Local energies for Rydberg atoms with blockade on a graph of seven sites and eleven bonds

The bonds ⟨ij⟩ are 1–2, 2–3, 3–4, 3–5, 3–6, 4–5, 4–6, 4–7, 5–6, 5–7, 6–7. Each atom is 0 or 1 (excited, at energy δ), and bonded atoms are never both excited. Each allowed flip has amplitude −g. Enclose the lowest eigenvalue E₀ for
  (a) g = 2; δ = −3
  (b) g = 1; δ = −1

Bounds are rounded outwards (lower ones down, upper ones up). Percentages come from the rounded numbers as printed.

(a) No off-diagonal element is positive, so by Perron–Frobenius some ground state is nonnegative and has every symmetry. Up to the site permutations (4 5 6) and (4 5), the amplitudes (with their weights) are ψ₁ on 0000000 (1), ψ₂ on 1000000 (1), ψ₃ on 0100000 (1), ψ₄ on 0010000 (1), ψ₅ on 0001000 (3), ψ₆ on 0000001 (1), ψ₇ on 1010000 (1), ψ₈ on 1001000 (3), ψ₉ on 1000001 (1), ψ₁₀ on 0101000 (3), ψ₁₁ on 0100001 (1), ψ₁₂ on 0010001 (1), ψ₁₃ on 1010001 (1). The weight w counts the configurations that share an amplitude. H is symmetric for the squared norm Σ wψ², and ⟨H⟩ = Σ wψ(Hψ)/Σ wψ². On the amplitudes, H acts as
  (Hψ)₁ = −2ψ₂ − 2ψ₃ − 2ψ₄ − 6ψ₅ − 2ψ₆
  (Hψ)₂ = −2ψ₁ − 3ψ₂ − 2ψ₇ − 6ψ₈ − 2ψ₉
  (Hψ)₃ = −2ψ₁ − 3ψ₃ − 6ψ₁₀ − 2ψ₁₁
  (Hψ)₄ = −2ψ₁ − 3ψ₄ − 2ψ₇ − 2ψ₁₂
  (Hψ)₅ = −2ψ₁ − 3ψ₅ − 2ψ₈ − 2ψ₁₀
  (Hψ)₆ = −2ψ₁ − 3ψ₆ − 2ψ₉ − 2ψ₁₁ − 2ψ₁₂
  (Hψ)₇ = −2ψ₂ − 2ψ₄ − 6ψ₇ − 2ψ₁₃
  (Hψ)₈ = −2ψ₂ − 2ψ₅ − 6ψ₈
  (Hψ)₉ = −2ψ₂ − 2ψ₆ − 6ψ₉ − 2ψ₁₃
  (Hψ)₁₀ = −2ψ₃ − 2ψ₅ − 6ψ₁₀
  (Hψ)₁₁ = −2ψ₃ − 2ψ₆ − 6ψ₁₁
  (Hψ)₁₂ = −2ψ₄ − 2ψ₆ − 6ψ₁₂ − 2ψ₁₃
  (Hψ)₁₃ = −2ψ₇ − 2ψ₉ − 2ψ₁₂ − 9ψ₁₃
The row sums are −14, −15, −13, −9, −9, −11, −12, −10, −12, −10, −10, −12, −15, so E₀ ≥ −15 (Gershgorin).

For any positive ψ, the lowest level is a weighted average of the entry-by-entry ratios Hψ/ψ, as the overlap of ψ with that nonnegative ground state shows. So the least ratio is a lower bound (Barta), while ⟨H⟩ is an upper bound. ψ = (2, 2, 2, 2, 1, 2, 2, 1, 2, 1, 2, 2, 3) gives Hψ = (−22, −24, −20, −18, −11, −22, −26, −12, −26, −12, −20, −26, −39), with ratios −11, −12, −10, −9, −11, −11, −13, −12, −13, −12, −10, −13, −13. The least gives E₀ ≥ −13, and ⟨H⟩ = (−44 − 48 − 40 − 36 − 33 − 44 − 52 − 36 − 52 − 36 − 40 − 52 − 117)/(4 + 4 + 4 + 4 + 3 + 4 + 4 + 3 + 4 + 3 + 4 + 4 + 9) = −35/3 ≤ −11.6666.

ψ = (6, 9, 5, 6, 3, 7, 11, 4, 11, 3, 4, 10, 19) gives Hψ = (−72, −107, −53, −72, −35, −83, −134, −48, −136, −34, −48, −124, −235), with ratios of about −12, −11.89, −10.6, −12, −11.67, −11.86, −12.18, −12, −12.36, −11.33, −12, −12.4, −12.37. The least gives E₀ ≥ −62/5 = −12.4, and ⟨H⟩ = (−432 − 963 − 265 − 432 − 315 − 581 − 1474 − 576 − 1496 − 306 − 192 − 1240 − 4465)/(36 + 81 + 25 + 36 + 27 + 49 + 121 + 48 + 121 + 27 + 16 + 100 + 361) ≤ −12.1536.

Hence −12.4 ≤ E₀ ≤ −12.1536, a gap of 7.8% of the trial energy's depth below the best unsymmetrized configuration (at −9). Numerically (uncertified) E₀ ≈ −12.2011, so the lower bound has 81% of the slack.

(b) Now
  (Hψ)₁ = −ψ₂ − ψ₃ − ψ₄ − 3ψ₅ − ψ₆
  (Hψ)₂ = −ψ₁ − ψ₂ − ψ₇ − 3ψ₈ − ψ₉
  (Hψ)₃ = −ψ₁ − ψ₃ − 3ψ₁₀ − ψ₁₁
  (Hψ)₄ = −ψ₁ − ψ₄ − ψ₇ − ψ₁₂
  (Hψ)₅ = −ψ₁ − ψ₅ − ψ₈ − ψ₁₀
  (Hψ)₆ = −ψ₁ − ψ₆ − ψ₉ − ψ₁₁ − ψ₁₂
  (Hψ)₇ = −ψ₂ − ψ₄ − 2ψ₇ − ψ₁₃
  (Hψ)₈ = −ψ₂ − ψ₅ − 2ψ₈
  (Hψ)₉ = −ψ₂ − ψ₆ − 2ψ₉ − ψ₁₃
  (Hψ)₁₀ = −ψ₃ − ψ₅ − 2ψ₁₀
  (Hψ)₁₁ = −ψ₃ − ψ₆ − 2ψ₁₁
  (Hψ)₁₂ = −ψ₄ − ψ₆ − 2ψ₁₂ − ψ₁₃
  (Hψ)₁₃ = −ψ₇ − ψ₉ − ψ₁₂ − 3ψ₁₃
The row sums are −7, −7, −6, −4, −4, −5, −5, −4, −5, −4, −4, −5, −6, so E₀ ≥ −7.

ψ = (2, 2, 2, 2, 1, 2, 2, 1, 2, 1, 2, 2, 3) gives Hψ = (−11, −11, −9, −8, −5, −10, −11, −5, −11, −5, −8, −11, −15), with ratios −5.5, −5.5, −4.5, −4, −5, −5, −5.5, −5, −5.5, −5, −4, −5.5, −5. The least gives E₀ ≥ −11/2 = −5.5, and ⟨H⟩ = (−22 − 22 − 18 − 16 − 15 − 20 − 22 − 15 − 22 − 15 − 16 − 22 − 45)/(4 + 4 + 4 + 4 + 3 + 4 + 4 + 3 + 4 + 3 + 4 + 4 + 9) = −5.

ψ = (11, 14, 7, 9, 5, 11, 13, 6, 14, 4, 6, 12, 18) gives Hψ = (−56, −70, −36, −45, −26, −54, −67, −31, −71, −20, −30, −62, −93), with ratios of about −5.09, −5, −5.14, −5, −5.2, −4.91, −5.15, −5.17, −5.07, −5, −5, −5.17, −5.17. The least gives E₀ ≥ −26/5 = −5.2, and ⟨H⟩ = (−616 − 980 − 252 − 405 − 390 − 594 − 871 − 558 − 994 − 240 − 180 − 744 − 1674)/(121 + 196 + 49 + 81 + 75 + 121 + 169 + 108 + 196 + 48 + 36 + 144 + 324) = −4249/834 ≤ −5.0947.

Hence −5.2 ≤ E₀ ≤ −5.0947, a gap of 5.0% of the trial energy's depth below the best unsymmetrized configuration (at −3). Numerically E₀ ≈ −5.0971, so the lower bound has 98% of the slack.